Bounds on the spin states of a linear bridge between formally t₂g¹ and t₂g⁴ ions

The cluster has eight orbitals and nine electrons, with model parameters in eV:
- ion A: orbitals xz, yz and xy at ε = 2.5, with xz raised by 0.5; U = 3, J = 0.5
- ligand L: orbitals x and y at ε = 0; no interaction
- ion B: orbitals xz, yz and xy at ε = −5, with xy raised by 0.5; U = 3, J = 0.5
Each atom has Σ εᵢnᵢ + U Σ nᵢ↑nᵢ↓, plus Kanamori's (U − 5J/2)nᵢnⱼ − 2J Sᵢ·Sⱼ + J(c†ᵢ↑c†ᵢ↓cⱼ↓cⱼ↑ + h.c.) for each pair of its orbitals. The hopping −t Σσ (c†ᵢσ cⱼσ + h.c.) has t = 0.4 for A(xz)–L(x), A(yz)–L(y), B(xz)–L(x) and B(yz)–L(y).

E(S) is this finite model's lowest energy with total spin S, measured from −5.5 eV, the rounded minimum without hopping. Which spin is lowest, and how much of the Hilbert space does a proof need?

Bounds are rounded outwards (lower ones down, upper ones up, after a tiny safety margin that can shift even round values). Unless stated otherwise, differences and percentages come from the printed numbers.

Write n(s) for an atom with n electrons and spin s. The atomic multiplets used below are
- A: 1(1/2) at 2.5; 2(1) at 6.5 and 7; 2(0) at 7.5 and 8; 3(1/2) at 14
- L: 0 for any filling
- B: 3(3/2) at −10; 3(1/2) at −8.5; 4(1) at −8; 4(0) at −7; 5(1/2) at −4.5

Sort the states of spin S into classes by the multiplet on each atom. If a state's parts have lengths xₖ, then ⟨H⟩ ≥ Σ fₖxₖ² − 2Σ τₖₗxₖxₗ, where fₖ is class k's atomic energy and τₖₗ, for l < k, is the norm of the hopping between two classes. So this comparison matrix's lowest eigenvalue bounds E(S) from below. H also conserves the parity of the electron count in each of {A(xz), L(x), B(xz)}, {A(yz), L(y), B(yz)}, A(xy) and B(xy), so each parity sector can have its own matrix, and E(S) is at least the least of their bounds. Numerically a lowest state lies in (odd, even, odd, odd) for S = 1/2 and 3/2. There the matrix has 110 classes for S = 1/2 and 89 classes for S = 3/2, of which the table lists the main ones.

class | A L B | f | τ to earlier rows, S = 1/2 | τ to earlier rows, S = 3/2 | x² at the bound, S = 3/2 | true weight
1 | 1(1/2) 4(0) 4(1) | 0 | – | – | 0.949 | 0.956
2 | 1(1/2) 4(0) 4(0) | 1 | – | no such state | – | –
3 | 2(1) 4(0) 3(3/2) | 2 | – | – | 0.001 | 0.0003
4 | 1(1/2) 3(1/2) 5(1/2) | 3.5 | 0.400 to 1, 0.400 to 2 | 0.400 to 1 | 0.012 | 0.012
5 | 2(1) 4(0) 3(1/2) | 3.5 | – | – | 0.0003 | 0.00008
6 | 2(1) 3(1/2) 4(1) | 4 | 0.490 to 1, 0.566 to 3, 0.490 to 5 | 0.490 to 1, 0.566 to 3, 0.490 to 5 | 0.017 | 0.014
7 | 2(1) 4(0) 3(1/2) | 4 | – | – | 0.0002 | 0.00004
8 | 2(1) 3(1/2) 4(1) | 4.5 | 0.490 to 1, 0.490 to 7 | 0.490 to 1, 0.490 to 7 | 0.012 | 0.011
9 | 2(0) 3(1/2) 4(1) | 5 | 0.283 to 1 | 0.283 to 1 | 0.004 | 0.003
10 | 2(0) 3(1/2) 4(1) | 5.5 | 0.283 to 1 | 0.283 to 1 | 0.003 | 0.003
11 | 2(1) 2(0) 5(1/2) | 7.5 | 0.283 to 4, 0.490 to 6 | 0.283 to 4, 0.490 to 6 | 0.0002 | 0.00006
12 | 2(1) 2(1) 5(1/2) | 7.5 | 0.490 to 4, 0.566 to 6 | 0.400 to 4, 0.566 to 6 | 0.0003 | 0.0001
13 | 2(1) 2(0) 5(1/2) | 8 | 0.400 to 4, 0.490 to 8 | 0.400 to 4, 0.490 to 8 | 0.0002 | 0.00009
14 | 3(1/2) 2(0) 4(1) | 11.5 | 0.400 to 6, 0.400 to 8, 0.400 to 9, 0.400 to 10 | 0.400 to 6, 0.400 to 8, 0.400 to 9, 0.400 to 10 | 0.0002 | 0.00004
the rest | … | … | … | … | 0.001 | 0.0003

With their entries unrounded, the whole matrices' lowest eigenvalues are at least −0.20214 and −0.19871. Next, keep all states below a cut in f. Alone they give an upper bound. Keeping their coupling to the rest, whose own block is replaced by floors from its comparison matrix, gives a lower bound. For S = 3/2 the cuts keep 8, 12, 142, 276 and 721 of 1344 states. The last row is a verified diagonalization, and the others took 69 s in all.

method | E(1/2) | E(3/2)
classes by charge alone | ≥ −0.27653 | ≥ −0.25836
classes by multiplet | ≥ −0.24387 | ≥ −0.23318
classes by multiplet and parity | ≥ −0.20214 | ≥ −0.19871
cut at 1 eV | [−0.203, 0.001] | [−0.199, 0.001]
cut at 3 eV | [−0.203, 0.001] | [−0.199, 0.001]
cut at 6 eV | [−0.19152, −0.18280] | [−0.19108, −0.18284]
cut at 10 eV | [−0.18815, −0.18510] | [−0.18831, −0.18522]
cut at 16 eV | [−0.18777, −0.18774] | [−0.18789, −0.18786]
all states | [−0.187759, −0.187758] | [−0.187882, −0.187881]

For S = 3/2 the multiplet bound in the sector shown misses the last row's upper end by 0.010829 eV, or 5.8% of |E(3/2)|, which measures the gain from hopping. Making the true state's couplings between classes all negative accounts for <0.1% of the unrounded slack; that part is interference around loops of classes. The ground state is a quartet, as the same diagonalization puts the spins not shown at or above 1.778 eV, and the doublet is 0.122 to 0.124 meV higher. Given its upper bound, the rows down to the cut at 16 eV already exclude the other spin shown. Comparing the bounds by multiplet and parity with each other would wrongly favour S = 1/2.

With every hopping scaled, the bound by multiplet and parity and a Lanczos vector give these brackets.

factor | E(1/2) | E(3/2) | width/|E(3/2)|
0.25 | [−0.01190, −0.01184] | [−0.01189, −0.01184] | 0.42%
0.5 | [−0.04816, −0.04728] | [−0.04795, −0.04728] | 1.4%
1.5 | [−0.493, −0.417] | [−0.475, −0.418] | 14%
2 | [−1.028, −0.731] | [−0.915, −0.733] | 25%